Magnetization steps of spins 3/2 on an open chain of 9

All 9 sites have spin s = 3/2. H = Σ J Sᵢ·Sⱼ over 8 bonds:
J = 1 on 1–2, 2–3, 3–4, 4–5, 5–6, 6–7, 7–8, 8–9
Bound the lowest energy E(S) of each total spin. With M the total Sᶻ, which M are provably the ground state's in H − hM?

Bounds on E(S) are rounded outwards (lower ones down, upper ones up), and the largest ε is rounded up. Gaps, steps and percentages come from the printed numbers.

The polarized state has E(27/2) = 8×2.25 = 18. A magnon Σ uᵢS⁻ᵢ lowers this by ε if εuᵢ = Σⱼ J sⱼ(uᵢ − uⱼ). Here Σⱼ J sⱼ is 1.5 on {1,9} and 3 on {2…8}, which leads to ε(ε − 3/2)(ε − 9/2)(ε³ − 9ε² + (81/4)ε − 27/8)(ε³ − 9ε² + (81/4)ε − 81/8) = 0. The largest ε is the top root of ε³ − 9ε² + (81/4)ε − 81/8, just under 5.8191. With each spin split into 2s spins 1/2, magnons are bosons whose hard cores and SᶻSᶻ repulsion (J > 0) only raise the energy, so E(27/2 − k) ≥ 18 − 5.8191k, and ε is the saturation field.

For S = 9/2, split H − 2M into solvable pieces, whose minima add up to a lower bound. S(A) sums the spins on the sites A, and a ⊗ b → c gives the sizes of two spins and of their sum. M′ is a piece's own M:
  0.5 S₁·S₂ − M′ is least at 3/2 ⊗ 3/2 → 1: 0.5×(−2.75) − 1×1 = −2.375; likewise S₈·S₉
  0.5 S₃·S₄ − M′ is least at 3/2 ⊗ 3/2 → 1: 0.5×(−2.75) − 1×1 = −2.375; likewise S₆·S₇
  S₄·S₅ − M′ is least at 3/2 ⊗ 3/2 → 0: −3.75 − 1×0 = −3.75; likewise S₅·S₆
  0.5 S₂·S(1,3) − M′ is least at 3/2 ⊗ 3 → 3/2: 0.5×(−6) − 1×(3/2) = −4.5; likewise S₈·S(7,9)
  0.5 S₃·S(2,4) is least at 3/2 ⊗ 3 → 3/2: 0.5×(−6) = −3; likewise S₇·S(6,8)
Bonds in several pieces get their full J: 2×0.5 = 1 on 1–2, 2–3, 3–4 (and bonds equivalent by symmetry). The pieces' fields total 2×1 = 2 on every site. The sum is −2×2.375 − 2×2.375 − 2×3.75 − 2×4.5 − 2×3 = −32, so at M = S, E(S) ≥ −32 + 2S.

A moment bound minimizes ⟨H⟩ requiring only ⟨O†O⟩ ≥ 0 for spin polynomials O of a given degree (at degree 3, scalars and vectors on connected sites), and that S² acts as S(S+1) in the moments used. From degree 2 it also uses two facts about a sector's lowest state: ⟨[H, Sᵢ·Sⱼ×Sₖ]⟩ = 0, and ⟨[O, [H, O]]⟩ ≥ 0 for O = Σ c Sᵢ·Sⱼ. At S = 9/2 the sizes are 20 (<0.1 s), 366 (0.3 s) and 651 (0.5 s) moments. Certified bounds on E(S), with the pieces retuned for each S:
S | multiplets | magnons ≥ | pieces ≥ | degree 1 ≥ | degree 2 ≥ | degree 3 ≥ | trial ≤
25/2 | 8 | 12.180 | 12.000 | 1.906 | 11.981 | 12.179 | 12.181
23/2 | 36 | 6.361 | 6.000 | −3.125 | 6.494 | 6.735 | 6.780
21/2 | 120 | 0.542 | 0.000 | −7.709 | 1.498 | 1.762 | 1.847
19/2 | 321 | −5.277 | −5.286 | −11.856 | −3.028 | −2.746 | −2.637
17/2 | 720 | −11.096 | −9.786 | −15.572 | −7.098 | −6.809 | −6.684
15/2 | 1392 | −16.915 | −14.000 | −18.863 | −10.722 | −10.436 | −10.299
13/2 | 2352 | −22.734 | −18.000 | −21.733 | −13.909 | −13.634 | −13.489
11/2 | 3501 | −28.553 | −20.800 | −24.187 | −16.660 | −16.405 | −16.258
9/2 | 4600 | −34.372 | −23.000 | −26.231 | −18.973 | −18.749 | −18.605
7/2 | 5300 | −40.191 | −24.000 | −27.873 | −20.838 | −20.656 | −20.526
5/2 | 5256 | −46.011 | −24.000 | −29.124 | −22.243 | −22.114 | −22.012
3/2 | 4269 | −51.830 | −24.000 | −30.001 | −23.162 | −23.090 | −23.064
1/2 | 2400 | −57.649 | −24.000 | −29.235 | −22.797 | −22.709 | −22.642

Relative to the spectrum's width, about 18 + 23.064 = 41.064, the worst gaps to the trial energies are 85% for magnons (at S = 1/2), 11% for pieces (at S = 11/2), 25% for degree 1 (at S = 25/2), 1.0% for degree 2 (at S = 15/2) and 0.36% for degree 3 (at S = 11/2).

M = S is lowest wherever its trial energy − hS is below the lower bound − hS′ of every other spin S′. That proves these steps below saturation:
  M = 3/2 between h = 0 and −22.114 + 23.064 = 0.95
  M = 5/2 between h = −22.012 + 23.09 = 1.078 and −20.656 + 22.012 = 1.356
  M = 7/2 between h = −20.526 + 22.114 = 1.588 and −18.749 + 20.526 = 1.777
  M = 9/2 between h = −18.605 + 20.656 = 2.051 and −16.405 + 18.605 = 2.2
  M = 11/2 between h = −16.258 + 18.749 = 2.491 and −13.634 + 16.258 = 2.624
  M = 13/2 between h = −13.489 + 16.405 = 2.916 and −10.436 + 13.489 = 3.053
  M = 15/2 between h = −10.299 + 13.634 = 3.335 and −6.809 + 10.299 = 3.49
  M = 17/2 between h = −6.684 + 10.436 = 3.752 and −2.746 + 6.684 = 3.938
  M = 19/2 between h = −2.637 + 6.809 = 4.172 and 1.762 + 2.637 = 4.399
  M = 21/2 between h = 1.847 + 2.746 = 4.593 and 6.735 − 1.847 = 4.888
  M = 23/2 between h = 6.78 − 1.762 = 5.018 and 12.18 − 6.78 = 5.4
  M = 25/2 between h = 12.181 − 6.735 = 5.446 and 18 − 12.181 = 5.819
The widest of these, at 1/9 of the full M, spans 16% of the saturation field. With the upper and lower bounds swapped, the same test shows that S = 1/2 is never lowest at any h ≥ 0. The graph is bipartite, so Lieb–Mattis gives S = 3/2 at h = 0 without any numerics.